A Robin wall in a linear-plus-cubic potential

(a) A particle on x > 0, with ψ′(0) = 2ψ(0), has H = −d²/dx² + V with V = 4x³ − 4x (ħ²/2m = 1). Enclose its lowest energy E₀.
(b) As in (a), with V = 9x³ − 4x.

Bounds are rounded outwards (lower ones down, upper ones up). Gaps and percentages come from the rounded numbers as printed.

(a) The energy is ∫(ψ′² + Vψ²) + 2ψ(0)². Completing the square with any W gives ∫((ψ′ + Wψ)² + Uψ²), with U = V + W′ − W², plus a boundary term. The boundary term is (W(0) + 2)ψ(0)², so W(0) = −2 gives E₀ ≥ inf U.

With W = ax − 2, inf U is largest near a = 3.59. For W = 7x/2 − 2, U = 4x³ − 4x + 7/2 − (49x²/4 − 14x + 4), and
  U + 1/2 = 4x³ − 49x²/4 + 10x = 4x(x − 49/32)² + 159x/256 ≥ 0
so E₀ ≥ −1/2 = −0.5.

With W = ax/(x + 2) − 2, inf U is largest near a = 9.41. For W = 19x/(2(x + 2)) − 2, U = 4x³ − 4x + 19/(x + 2)² − (15x − 8)²/(4(x + 2)²), and
  (x + 2)²(U − 5/8) = 4x⁵ + 16x⁴ + 12x³ − 583x²/8 + 83x/2 + 1/2 = x(x − 11/12)²(4x² + 70x/3 + 617/12) + (385/216)(x − 1/2)² + 5x/64 + 47/864 ≥ 0
so E₀ ≥ 5/8 > 0.62.

Upper bound. In this form of the energy a trial state needs no condition at 0. Take ψ = (1 + 5x)φ with φ = e^(−2x), so that ψ′/φ = 3 − 10x. Averaging over the normalized φ², ⟨xⁿ⁺¹⟩/⟨xⁿ⟩ = (n + 1)/4, so ⟨x⟩ = 1/4, ⟨x²⟩ = 1/8, ⟨x³⟩ = 3/32, ⟨x⁴⟩ = 3/32 and ⟨x⁵⟩ = 15/128. Then
  norm = ⟨25x² + 10x + 1⟩ = 25/8 + 5/2 + 1 = 53/8
  kinetic = ⟨100x² − 60x + 9⟩ = 25/2 − 15 + 9 = 13/2
  potential = ⟨100x⁵ + 40x⁴ − 96x³ − 40x² − 4x⟩ = 375/32 + 15/4 − 9 − 5 − 1 = 15/32
Also ψ(0)²/∫φ² = 4, so E₀ ≤ (13/2 + 15/32 + 8)/(53/8) = 479/212 < 2.26.

Take ψ = (1 + 4x + 20x²)φ with φ = e^(−3x), so that ψ′/φ = −60x² + 28x + 1. Averaging over the normalized φ², ⟨xⁿ⁺¹⟩/⟨xⁿ⟩ = (n + 1)/6, so ⟨x⟩ = 1/6, ⟨x²⟩ = 1/18, ⟨x³⟩ = 1/36, ⟨x⁴⟩ = 1/54, ⟨x⁵⟩ = 5/324, ⟨x⁶⟩ = 5/324 and ⟨x⁷⟩ = 35/1944. Then
  norm = ⟨400x⁴ + 160x³ + 56x² + 8x + 1⟩ = 200/27 + 40/9 + 28/9 + 4/3 + 1 = 467/27
  kinetic = ⟨3600x⁴ − 3360x³ + 664x² + 56x + 1⟩ = 200/3 − 280/3 + 332/9 + 28/3 + 1 = 185/9
  potential = ⟨1600x⁷ + 640x⁶ − 1376x⁵ − 608x⁴ − 220x³ − 32x² − 4x⟩ = 7000/243 + 800/81 − 1720/81 − 304/27 − 55/9 − 16/9 − 2/3 = −575/243
Also ψ(0)²/∫φ² = 6, so E₀ ≤ (185/9 − 575/243 + 12)/(467/27) = 7336/4203 < 1.75.

So 0.62 ≤ E₀ ≤ 1.75, a gap of 38% of the zero-point energy (3.00). Numerically (uncertified) E₀ ≈ 1.459. On the same scale the lower bounds −0.50 and 0.62 miss it by 65% and 28%, and the upper bounds 2.26 and 1.75 by 27% and 9.7%.

(b) The boundary term is (W(0) + 2)ψ(0)², so W(0) = −2 gives E₀ ≥ inf U.

With W = ax − 2, inf U is largest near a = 4.85. For W = 14x/3 − 2, U = 9x³ − 4x + 14/3 − (196x²/9 − 56x/3 + 4), and
  U − 2/3 = 9x³ − 196x²/9 + 44x/3 = 9x(x − 98/81)² + 1088x/729 ≥ 0
so E₀ ≥ 2/3 > 0.66.

With W = ax/(x + 2) − 2, inf U is largest near a = 12.4. For W = 49x/(4(x + 2)) − 2, U = 9x³ − 4x + 49/(2(x + 2)²) − (41x − 16)²/(16(x + 2)²), and
  (x + 2)²(U − 2) = 9x⁵ + 36x⁴ + 32x³ − 1969x²/16 + 58x + 1/2 = x(x − 3/4)²(9x² + 99x/2 + 1619/16) + 7x²/8 + 277x/256 + 1/2 ≥ 0
so E₀ ≥ 2.

Upper bound. Take ψ = (1 + 7x)φ with φ = e^(−3x), so that ψ′/φ = 4 − 21x. Averaging over the normalized φ², ⟨xⁿ⁺¹⟩/⟨xⁿ⟩ = (n + 1)/6, so ⟨x⟩ = 1/6, ⟨x²⟩ = 1/18, ⟨x³⟩ = 1/36, ⟨x⁴⟩ = 1/54 and ⟨x⁵⟩ = 5/324. Then
  norm = ⟨49x² + 14x + 1⟩ = 49/18 + 7/3 + 1 = 109/18
  kinetic = ⟨441x² − 168x + 16⟩ = 49/2 − 28 + 16 = 25/2
  potential = ⟨441x⁵ + 126x⁴ − 187x³ − 56x² − 4x⟩ = 245/36 + 7/3 − 187/36 − 28/9 − 2/3 = 1/6
Also ψ(0)²/∫φ² = 6, so E₀ ≤ (25/2 + 1/6 + 12)/(109/18) = 444/109 < 4.08.

Take ψ = (1 + 5x + 26x²)φ with φ = e^(−4x), so that ψ′/φ = −104x² + 32x + 1. Averaging over the normalized φ², ⟨xⁿ⁺¹⟩/⟨xⁿ⟩ = (n + 1)/8, so ⟨x⟩ = 1/8, ⟨x²⟩ = 1/32, ⟨x³⟩ = 3/256, ⟨x⁴⟩ = 3/512, ⟨x⁵⟩ = 15/4096, ⟨x⁶⟩ = 45/16384 and ⟨x⁷⟩ = 315/131072. Then
  norm = ⟨676x⁴ + 260x³ + 77x² + 10x + 1⟩ = 507/128 + 195/64 + 77/32 + 5/4 + 1 = 1493/128
  kinetic = ⟨10816x⁴ − 6656x³ + 816x² + 64x + 1⟩ = 507/8 − 78 + 51/2 + 8 + 1 = 159/8
  potential = ⟨6084x⁷ + 2340x⁶ − 2011x⁵ − 950x⁴ − 299x³ − 40x² − 4x⟩ = 479115/32768 + 26325/4096 − 30165/4096 − 1425/256 − 897/256 − 5/4 − 1/2 = 93835/32768
Also ψ(0)²/∫φ² = 8, so E₀ ≤ (159/8 + 93835/32768 + 16)/(1493/128) < 3.33.

So 2.00 ≤ E₀ ≤ 3.33, a gap of 32% of the zero-point energy (4.13). Numerically (uncertified) E₀ ≈ 3.102. On the same scale the lower bounds 0.66 and 2.00 miss it by 59% and 27%, and the upper bounds 4.08 and 3.33 by 24% and 5.5%.